Pairing of 28 active neutrons in orbits of a spherical Nilsson potential: quasi-spin bounds

Above a frozen core, the model keeps six levels (1p1/2, 0g9/2, 1d5/2, 0g7/2, 2s1/2, 1d3/2) at ε = 0, 3, 6.3, 7.3, 8.3, 8.7 MeV, with room for Ω = 1, 5, 3, 4, 1, 2 time-reversed pairs. All 28 neutrons are paired (seniority 0). With p_j pairs in level j, and S₊ = Σ S_j₊ creating a pair in any state,
H = 6 p₂ + 12.6 p₃ + 14.6 p₄ + 16.6 p₅ + 17.4 p₆ − G S₊S₋, G = 0.25 MeV.
Bound the lowest energy E in this sector.

Bounds are rounded outwards (lower ones down, upper ones up), and the terms that go into them to the safe side. Gaps come from the printed numbers, unless stated otherwise.

The levels are quasi-spins 1/2, 5/2, 3/2, 2, 1/2, 1, with S_j₊S_j₋ = p_j(Ω_j − p_j + 1). The Fermi sea p = (1, 5, 3, 4, 1, 0) gives E ≤ 142.8 − 0.25·(1·1 + 5·1 + 3·1 + 4·1 + 1·1) = 139.3. The total quasi-spin is ≤ 8, so its Casimir gives S₊S₋ ≤ 14·3 = 42 and E ≥ 142.8 − 0.25·42 = 132.3. The state φ that attains 42 fills each level to 7/8, and has energy (7/8)·177.6 − 10.5 ≤ 144.900.

Two-level pieces. Write H as a sum of five pieces, each with one step of the spectrum and a share of G, so that E is at least the sum of their minima. With q pairs above level k, a piece is tridiagonal in q, for two quasi-spins that Perron–Frobenius makes maximal.
k | piece | quasi-spins | q | lowest ≥
1 | 6 q − 0.0025 S₊S₋ | 1/2, 15/2 | 13 to 14 | 77.8999
2 | 6.6 q − 0.03 S₊S₋ | 3, 5 | 8 to 10 | 51.8854
3 | 2 q − 0.06 S₊S₋ | 9/2, 7/2 | 5 to 7 | 8.3517
4 | 2 q − 0.11 S₊S₋ | 13/2, 3/2 | 1 to 3 | −0.4076
5 | 0.8 q − 0.0475 S₊S₋ | 7, 1 | 0 to 2 | −0.9302
Piece 1 has diagonal (77.9, 83.93) and off-diagonal −0.0025·(√28). Shifted by −77.8999, its pivots are 0.000100, 4.3 > 0.
Piece 2 has diagonal (51.9, 58.56, 65.34) and off-diagonal −0.03·(√108, 10). Shifted by −51.8854, its pivots are 0.0146, 0.0171, 8.2 > 0.
Piece 3 has diagonal (8.56, 10.32, 12.32) and off-diagonal −0.06·(√108, √112). Shifted by −8.3517, its pivots are 0.208, 0.102, 0.0061 > 0.
Summing all five, E ≥ 136.799.

Hole pairs as bosons. The full levels have Σ 2ε_jΩ_j = 177.6, and S₊S₋ = S₋S₊ + 12. Since Ω_j − p_j ≥ S_j₋S_j₊/Ω_j, Cauchy–Schwarz shows that each of the 2 missing pairs takes away at most z, for any z > 17.4 with G Σ Ω_j/(z − 2ε_j) ≤ 1. At z = 18.6609 that sum is 0.25·(1/18.6609 + 5/12.6609 + 3/6.0609 + 4/4.0609 + 1/2.0609 + 2/1.2609) < 1, so E ≥ 177.6 − 3 − 2·18.6609 ≥ 137.278.

Cauchy–Schwarz. Here the hole ordering S₊S₋ = S₋S₊ + 12 does better. With weights w = 0.014, 0.102, 0.133, 0.276, 0.154, 0.321 of sum 1, S₋S₊ ≤ Σ S_j₋S_j₊/w_j, so H ≥ Σ f_j(p_j) − 3 with convex f_j:
f₁ = −(0.25/0.014)(p + 1)(1 − p), increments 17.857
f₂ = 6 p − (0.25/0.102)(p + 1)(5 − p), increments −1.353, 3.549, 8.451, 13.353, 18.255
f₃ = 12.6 p − (0.25/0.133)(p + 1)(3 − p), increments 10.720, 14.480, 18.239
f₄ = 14.6 p − (0.25/0.276)(p + 1)(4 − p), increments 12.788, 14.600, 16.412, 18.223
f₅ = 16.6 p − (0.25/0.154)(p + 1)(1 − p), increments 18.223
f₆ = 17.4 p − (0.25/0.321)(p + 1)(2 − p), increments 17.400, 18.958
The 14 smallest increments end at 18.239 (next: 18.255) and give p = (1, 4, 3, 4, 1, 1), so E ≥ 0 + 11.745 + 37.8 + 58.4 + 16.6 + 15.8423 − 3 ≥ 137.387.

Barta. No off-diagonal element of H is positive, so E is at least the least local energy Hψ/ψ of any ψ > 0. With the amplitude Π x_j^p_j on each placement of the 14 pairs, Hψ/ψ = Σ 2ε_j p_j − G[14 + (Σ p_j/x_j)(Σ (Ω_j − p_j) x_j)]. For x = 1, 0.677, 0.324, 0.217, 0.114, 0.067, the five lowest of the 19 fillings p and the highest are
(1, 5, 3, 4, 0, 1): 143.6 − 0.25·(14 + 51.0034·0.181) ≥ 137.792
(1, 5, 3, 2, 1, 2): 148.4 − 0.25·(14 + 65.4841·0.434) ≥ 137.794
(1, 5, 3, 4, 1, 0): 142.8 − 0.25·(14 + 44.8499·0.134) ≥ 137.797
(1, 5, 1, 4, 1, 2): 152.4 − 0.25·(14 + 68.5278·0.648) ≥ 137.798
(1, 3, 3, 4, 1, 2): 165.6 − 0.25·(14 + 71.7465·1.354) ≥ 137.813
(0, 5, 3, 4, 1, 1): 160.2 − 0.25·(14 + 58.7753·1.067) ≥ 141.021
So E ≥ 137.792.

The projected BCS state (S₁₊ + 0.67 S₂₊ + 0.3 S₃₊ + 0.19 S₄₊ + 0.088 S₅₊ + 0.055 S₆₊)¹⁴|0⟩/14! has a squared norm of about 5.26×10⁻¹³, the t¹⁴ coefficient of (1 + t) (1 + 0.4489 t)⁵ (1 + 0.09 t)³ (1 + 0.0361 t)⁴ (1 + 0.007744 t) (1 + 0.003025 t)². It has ⟨p⟩ ≈ 0.997, 4.97, 2.91, 3.69, 0.679, 0.761 and, from unrounded values, Σ 2ε_j⟨p_j⟩ ≤ 144.79476 and ⟨S₊S₋⟩ ≥ 27.10928, so E ≤ 144.79476 − 0.25·27.10928 ≤ 138.0175. Barta's least and greatest local energies Hψ/ψ for a converged ψ > 0 (19 components, 20 ms) give 138.0086 ≤ E ≤ 138.0087, with ⟨p⟩ ≈ 0.997, 4.97, 2.91, 3.70, 0.686, 0.744. That upper bound is a gain of 1.2913 MeV on the sea, of which this projected state misses 0.68%.

The column G = 0.25 gives the gap from each lower bound above to 138.0087, as a share of that gain. The other two use their own gains, and retuned, unrounded bounds.
method | G = 0.0625 | G = 0.25 | G = 1 | time
Casimir | 4438% | 442% | 56% | <1 ms
two-level pieces | 314% | 94% | 6.5% | 0.3 s
bosons | 18% | 57% | 12% | 0.1 s
Cauchy–Schwarz | 0.96% | 48% | 12% | 0.3 s
Barta | 74% | 17% | 0.73% | 60 ms